Rydberg blockade on a 25-site patch of the kagome lattice, at detuning Δ = −1

25 atoms sit on a triangular grid of spacing 1 (dots are empty):
   .   .   1   .   .
 .   .   2   .   .   .
   3   4   5   6   7
 .   8   .   9   .  10
  11  12  13  14  15
16   .  17   .  18   .
  19  20  21  22  23
 .   .   .  24   .   .
   .   .  25   .   .
A radius of 2.3 blockades 112 pairs. No such pair may be doubly excited. In units of half the Rabi frequency, H = −Σ σˣᵢ − Δk on the allowed configurations, where k counts excited atoms and Δ = −1. Bound the lowest energy E₀.

Bounds, including those on Hψ/ψ, ⟨k⟩ and the cliques' levels, are rounded outwards (lower ones down, upper ones up). Widths come from the printed bounds.

Keeping the blockade only inside the cliques {1}, {2,3,4,5,8}, {6,7,9,10,14,15}, {11,12,16,17,19,20}, {13}, {18,21,22,23,24}, {25} enlarges the space, which can only lower the energy. Each clique is then a superatom whose drive grows as √size, with lowest level −(−1 + √(1 + 4×6))/2 = −2, −(−1 + √(1 + 4×5))/2 > −1.792 and −(−1 + √(1 + 4×1))/2 > −0.619, so E₀ ≥ −2×2 − 2×1.792 − 3×0.619 = −9.441.

Off-diagonal elements are ≤ 0, so E₀ ≥ min Hψ/ψ for any ψ > 0 (Barta). The N(k) configurations with k excitations leave at most F(k) atoms free to be excited. Take ψ = 0.41ᵏ. Then Hψ/ψ (last column) is lowest for an excited set that leaves the most free:
k | N | such a set | its free atoms | F | −k/0.41 + k − 0.41F ≥
0 | 1 | {} | {1…25} | 25 | −10.25
1 | 25 | {1} | {3,7…25} | 20 | −9.64
2 | 188 | {1,3} | {7,9,10,13…25} | 16 | −9.44
3 | 523 | {1,3,16} | {7,9,10,13,14,15,18,21…25} | 12 | −9.24
4 | 539 | {1,3,16,25} | {7,9,10,13,14,15,18,23} | 8 | −9.04
5 | 209 | {1,3,7,23,25} | {13,16,17,19} | 4 | −8.84
6 | 41 | {1,3,7,13,23,25} | {16,19} | 2 | −9.46
7 | 4 | {1,3,7,13,16,23,25} | {} | 0 | −10.08
So this ψ gives E₀ ≥ −10.25. From above, ψ = 0.3ᵏ weights the rows by N×0.09ᵏ, mostly k = 0 (19.3%), k = 1 (43.3%), k = 2 (29.3%) and k = 3 (7.3%). The unrounded weights give ⟨k⟩ ≥ 1.269, so E₀ ≤ −(−1 + 2/0.3)⟨k⟩ ≤ −7.19.

Now let ψ be any function of k. Barta gives E₀ ≥ −9.4 if every ratio r(k) = ψ(k+1)/ψ(k) has F(k)r(k) ≤ 9.4 + k − k/r(k−1). Rounding each down:
  r(0) = 9.4/25 → 0.376
  r(1) = (9.4 + 1 − 1/0.376)/20 → 0.387
  r(2) = (9.4 + 2 − 2/0.387)/16 → 0.3895
  r(3) = (9.4 + 3 − 3/0.3895)/12 → 0.3914
  r(4) = (9.4 + 4 − 4/0.3914)/8 → 0.3975
  r(5) = (9.4 + 5 − 5/0.3975)/4 → 0.4553
  r(6) = (9.4 + 6 − 6/0.4553)/2 → 1.1109
and finally 9.4 + 7 − 7/1.1109 ≈ 10 ≥ 0. This is a tridiagonal eigenproblem with squared off-diagonals (k+1)F(k) = 25, 40, 48, 48, 40, 24, 14. Rayleigh's upper bound replaces F(k) by its mean (k+1)N(k+1)/N(k), giving 25, 2²×188/25 ≈ 30.1, 3²×523/188 ≈ 25.0, 4²×539/523 ≈ 16.5, 5²×209/539 ≈ 9.69, 6²×41/209 ≈ 7.06, 7²×4/41 ≈ 4.78.

Or each excited atom brings its own factor:
atoms | neighbours | factor | true occupation ≈
1, 25 | 1: {2,4,5,6} | 0.53 | 0.14
3, 23 | 3: {2,4,5,8,11,12} | 0.46 | 0.10
7, 19 | 7: {5,6,9,10,14,15} | 0.39 | 0.10
10, 16 | 10: {6,7,9,14,15,18} | 0.39 | 0.09
2, 24 | 2: {1,3,4,5,6,8,9} | 0.33 | 0.06
11, 15 | 11: {3,4,8,12,13,16,17,19,20} | 0.32 | 0.04
4, 22 | 4: {1,2,3,5,6,8,9,11,12,13} | 0.28 | 0.04
6, 20 | 6: {1,2,4,5,7,9,10,13,14,15} | 0.27 | 0.03
8, 18 | 8: {2,3,4,5,9,11,12,13,16,17} | 0.37 | 0.04
5, 21 | 5: {1,2,3,4,6,7,8,9,12,13,14} | 0.3 | 0.03
9, 17 | 9: {2,4…8,10,12,13,14,15,17,18} | 0.28 | 0.03
12, 14 | 12: {3,4,5,8,9,11,13,14,16,17,19,20,21} | 0.28 | 0.03
13 | 13: {4,5,6,8,9,11,12,14,15,17,18,20,21,22} | 0.39 | 0.04
Of the 1530 configurations, none is worse than the first of these three:
  {5,11,15,21} excited, none free: 4 − 2/0.3 − 2/0.32 ≥ −8.917
  {1,3,10,13,16,23,25} excited, none free: 7 − 2/0.53 − 2/0.46 − 3/0.39 ≥ −8.814
  {1,3,7,13,16,23,25} excited, none free: 7 − 2/0.53 − 2/0.46 − 3/0.39 ≥ −8.814
So E₀ ≥ −8.917, against −10.25 with one factor.

Barta's and Rayleigh's bounds, each optimized separately, with parameters counted after symmetry and widths relative to the 7.4078 that driving provably gains:
  ψ(k), from the two tridiagonal eigenvalues (7 parameters): [−9.3946, −7.2208], 29%
  a factor per excited atom (13 parameters): [−8.7942, −7.3885], 19%
  × a function of k (19 parameters, 0.1 s): [−7.9206, −7.3957], 7.1%
  × a factor per free atom (31 parameters, 0.4 s): [−7.4976, −7.4073], 1.2%
  × pair factors at distance 2 in the blockade graph (99 parameters, 2 s): [−7.4390, −7.4077], 0.42%
  eigenvector (all 1530 configurations): [−7.4079, −7.4078]

Elsewhere ψ(k) gives [−5.06, −4.42] at Δ = −4, [−12.03, −8.80] at Δ = 0, [−19.89, −16.00] at Δ = 2 and [−140.70, −140.23] at Δ = 20. For large Δ the ends approach −7Δ − 14/Δ and −7Δ − 4.78/Δ.